Is there a gap in a qutrit chain with the moves 01 ↔ 12, 02 ↔ 22 and 10 ↔ 21?

Each site of an infinite chain has the states |0⟩, |1⟩, |2⟩, and H = Σhᵢ, where hᵢ acts on 2 consecutive sites as P₁ + P₂ + P₃ + 2P₄, with orthogonal projectors on
P₁: 2|01⟩ − |12⟩
P₂: 2|02⟩ − 3|22⟩
P₃: 3|10⟩ − 2|21⟩
P₄: |20⟩
Bound Δ, the infimum of the positive spectrum over all finite defects and domain walls between zero-energy states.

All bounds are rounded outwards (lower ones down, upper ones up). The percentage width comes from the printed bounds, as does the factor after “at least”, which is rounded down.

The moves conserve the count N(1). Up to period 3, the repeating patterns on which no term acts are 0 and 1.

Upper bounds. H maps a finite defect in such patterns only to other shapes and positions of it, and any positive level among these is at least Δ (z is the Bloch phase per step, tried at ±1). A search of hundreds of defects for low levels gave this example:
- …111 0 111… and …111 2 111… form a closed class, which travels in steps of 2. On it 65H = [[97,−30−26z⁻¹], [−30−26z,33]]. At z = 1 the lowest level is (65 − 8√65)/65 ≤ 0.00772213.

On 3 sites, h₁+h₂ splits the strings on which it acts into connected classes:
001 012 102 122 201 212: [[52,−26,0,0,0,0], [−26,65,0,−26,0,0], [0,0,65,−30,0,−30], [0,−26,−30,58,0,0], [0,0,0,0,182,−26], [0,0,−30,0,−26,33]]/65, eigenvalues 0.0734, 0.369, 0.738, 1.29, …
002 022 202 222: [[4,−6,0,0], [−6,13,0,−6], [0,0,30,−6], [0,−6,−6,18]]/13, characteristic polynomial 2197x⁴ − 10985x³ + 16900x² − 8112x + 288, eigenvalues 0.0385, 0.848, 1.59, 2.52
010 021 100 120 210 221: [[97,−30,0,−26,0,0], [−30,40,0,0,0,−30], [0,0,45,0,−30,0], [−26,0,0,143,0,0], [0,0,−30,0,65,−30], [0,−30,0,0,−30,65]]/65, eigenvalues 0.0749, 0.373, 0.970, 1.46, …
011 110 121: [[52,0,−26], [0,45,−30], [−26,−30,33]]/65, characteristic polynomial x(65x² − 130x + 61), eigenvalues 0, (65 − 2√65)/65, (65 + 2√65)/65
020 220: [[30,−6], [−6,35]]/13, eigenvalues 2, 3
101 112 211: [[97,−26,−30], [−26,13,0], [−30,0,20]]/65, characteristic polynomial x(65x² − 130x + 29), eigenvalues 0, (65 − 6√65)/65, (65 + 6√65)/65
200: 2

Lower bounds. Let εₘ be the least nonzero level of m consecutive terms with open ends. Terms more than 1 apart commute, so their products are ≥ 0, and ‖h‖ ≤ 2. Squaring the block and adding its translates, as Knabe did, then gives Δ ≥ (mεₘ − 2)/(m − 1), which no length below makes positive. More flexibly, a semidefinite program makes Σᵢⱼhᵢhⱼ/(m − |i − j|) − γΣhᵢ/m + Y⊗1 − 1⊗Y ≥ 0 on the block, where Y acts on the excited states of m − 1 terms, within each class of strings that they connect. Over all translates Y cancels and only distant products are missing, so H² ≥ γH and Δ ≥ γ.
m | largest matrix | εₘ ≥ | in the class of | unknowns in Y | γ | seconds
2 | 6 | 0.0385 | 002 | 4 | fails (≈ −0.90) | 0.02
3 | 16 | 0.0441 | 0002 | 62 | fails (≈ −0.084) | 0.04
4 | 40 | 0.0444 | 00002 | 490 | 0.00772211 | 0.2
5 | 120 | 0.0431 | 010111 | – | not run | 0.03

What mattered at m = 4. Each version of that inequality is limited by a worst block state (uncertified), whose products at distance 0, 1, … add up to about the best γ, in units of its energy. With Y = 0 it has 7, 18, 33, 42% of its energy on successive terms, whereas Y forces equal shares.
version | % of its energy in the leading parts of h | products by distance | γ
Y = 0 | P₁: 59, P₄: 34, P₃: 6, P₂: 1 | 1.336, −1.775, 0.125, 0.003 | none
no products beyond distance 1 | P₁: 54, P₃: 23, P₄: 17, P₂: 6 | 1.173, −1.434 | none
full | P₁: 50, P₃: 50 | 1.0000, −0.9923, ≈0, ≈0 | 0.00772211

So 0.00772211 ≤ Δ ≤ 0.00772213, a width of under 0.001% of the upper bound. The level ε₅ exceeds Δ by a factor of at least 5.5.